Spectral gap of a quantum graph with 14 vertices and 16 wires

The wires are AC, BC, BD, EI, HN of length 1; AB, AJ, CF, DE, DK, EH, FG, FL, GI, GM, HI of length 2. The Hamiltonian is −d²/dx², with ψ continuous and outgoing slopes that add up to zero at each vertex, so λ₁ = 0. Bound the gap λ₂. Does an extra wire raise it or lower it?

Bounds are rounded outwards (lower ones down, upper ones up). Percentages and ratios come from the printed bounds.

Cutting AJ, DK, FL, GM or HN disconnects the graph, so rearrangement compares it only with an interval of the same length 27 (Nicaise): λ₂ ≥ π²/729 ≥ 0.0135.

From above, take ψ linear on each wire, with A = 9, B = 6, C = 7, D = 3, E = −6, F = 2, G = −4, H = −9, I = −7, J = 11, K = 3, L = 3, M = −5, N = −10.

wire | ℓ | ∫ψ′² | ∫ψ | ∫ψ²
AB | 2 | 9/2 | 15 | 114
AC | 1 | 4 | 8 | 193/3
AJ | 2 | 2 | 20 | 602/3
BC | 1 | 1 | 13/2 | 127/3
BD | 1 | 9 | 9/2 | 21
CF | 2 | 25/2 | 9 | 134/3
DE | 2 | 81/2 | −3 | 18
DK | 2 | 0 | 6 | 18
EH | 2 | 9/2 | −15 | 114
EI | 1 | 1 | −13/2 | 127/3
FG | 2 | 18 | −2 | 8
FL | 2 | 1/2 | 5 | 38/3
GI | 2 | 9/2 | −11 | 62
GM | 2 | 1/2 | −9 | 122/3
HI | 2 | 2 | −16 | 386/3
HN | 1 | 1 | −19/2 | 271/3
all | 27 | 211/2 | 2 | 3065/3

With its mean removed, λ₂ ≤ (211/2)/(3065/3 − 2²/27) = 5697/55162 ≤ 0.1033.

On all such functions, ∫ψ′² − 0.102∫ψ² has the diagonal (1.83, 2.364, 2.364, 1.83, 1.83, 1.296, 1.296, 1.83, 1.83, 0.432, 0.432, 0.432, 0.432, 0.966) and the off-diagonals −1.017 for ℓ = 1 and −0.534 for ℓ = 2. Of its pivots 1.83, 2.21, 1.02, 1.00, 1.55, 0.896, 0.978, 1.64, 0.269, −0.502, 0.531, 0.242, 0.131, 0.00056, one is negative, so these functions' gap exceeds 0.102. The rest of a general ψ vanishes at the vertices, adds its energy without a cross term, and costs at least π²/4. By Cauchy–Schwarz, 1/λ₂ ≤ 1/0.102 + 4/π², so λ₂ ≥ 0.09795. Dividing the wires into equal elements, the same two arguments give:

length | nodes | lower | upper | width/upper | time
1 | 25 | 0.0991 | 0.1002 | 1.1% | 2 ms
1/2 | 52 | 0.09931 | 0.09957 | 0.26% | 3 ms
1/4 | 106 | 0.099344 | 0.099407 | 0.063% | 7 ms
1/8 | 214 | 0.099352 | 0.099369 | 0.017% | 30 ms

On a wire of length ℓ, a solution of energy k² is fixed by its end values, which allows an exact count. The number of levels below k² is Σ⌊kℓ/π⌋ plus the number of negative Gaussian pivots of the vertex matrix with diagonal Σ cot kℓ and off-diagonals −1/sin kℓ.

Here every kℓ is below π, so only the pivots count.

k | pivots, A to N | count
0.3152 | 5.81, 7.01, 3.23, 3.18, 4.90, 2.84, 3.10, 5.20, 0.849, −1.60, 1.68, 0.766, 0.410, 0.00016 | 1
0.31521 | 5.81, 7.01, 3.23, 3.18, 4.90, 2.84, 3.10, 5.20, 0.849, −1.60, 1.68, 0.766, 0.410, −7.1×10⁻⁵ | 2

The count alone gives 0.0993510 ≤ λ₂ ≤ 0.0993574, and its lower bound is 7.4 times the first one. The elements' best lower bound is sharper, so in all 0.099352 ≤ λ₂ ≤ 0.0993574.

An extra wire adds both a connection and some length. The same count is repeated for four of the 91 pairs of vertices, starting where the trial ψ differs most.

added | ℓ | trial ψ at its vertices | new λ₂ ≥ | new λ₂ ≤ | change of midpoint
JN | 1 | 11, −10 | 0.13390 | 0.13391 | +35%
JN | 3 | 11, −10 | 0.12433 | 0.12434 | +25%
JN | 8 | 11, −10 | 0.077423 | 0.077425 | −22%
HK | 1 | −9, 3 | 0.11587 | 0.11588 | +17%
HK | 3 | −9, 3 | 0.10176 | 0.10177 | +2.4%
HK | 8 | −9, 3 | 0.071393 | 0.071394 | −28%
AD | 1 | 9, 3 | 0.10608 | 0.10609 | +6.8%
AD | 3 | 9, 3 | 0.095102 | 0.095103 | −4.3%
AD | 8 | 9, 3 | 0.073463 | 0.073465 | −26%
HI | 1 | −9, −7 | 0.095312 | 0.095313 | −4.1%
HI | 3 | −9, −7 | 0.084039 | 0.084040 | −15%
HI | 8 | −9, −7 | 0.060980 | 0.060981 | −39%

Among these, the largest rise is 35%, for JN of length 1, and the largest fall is 39%, for HI of length 8.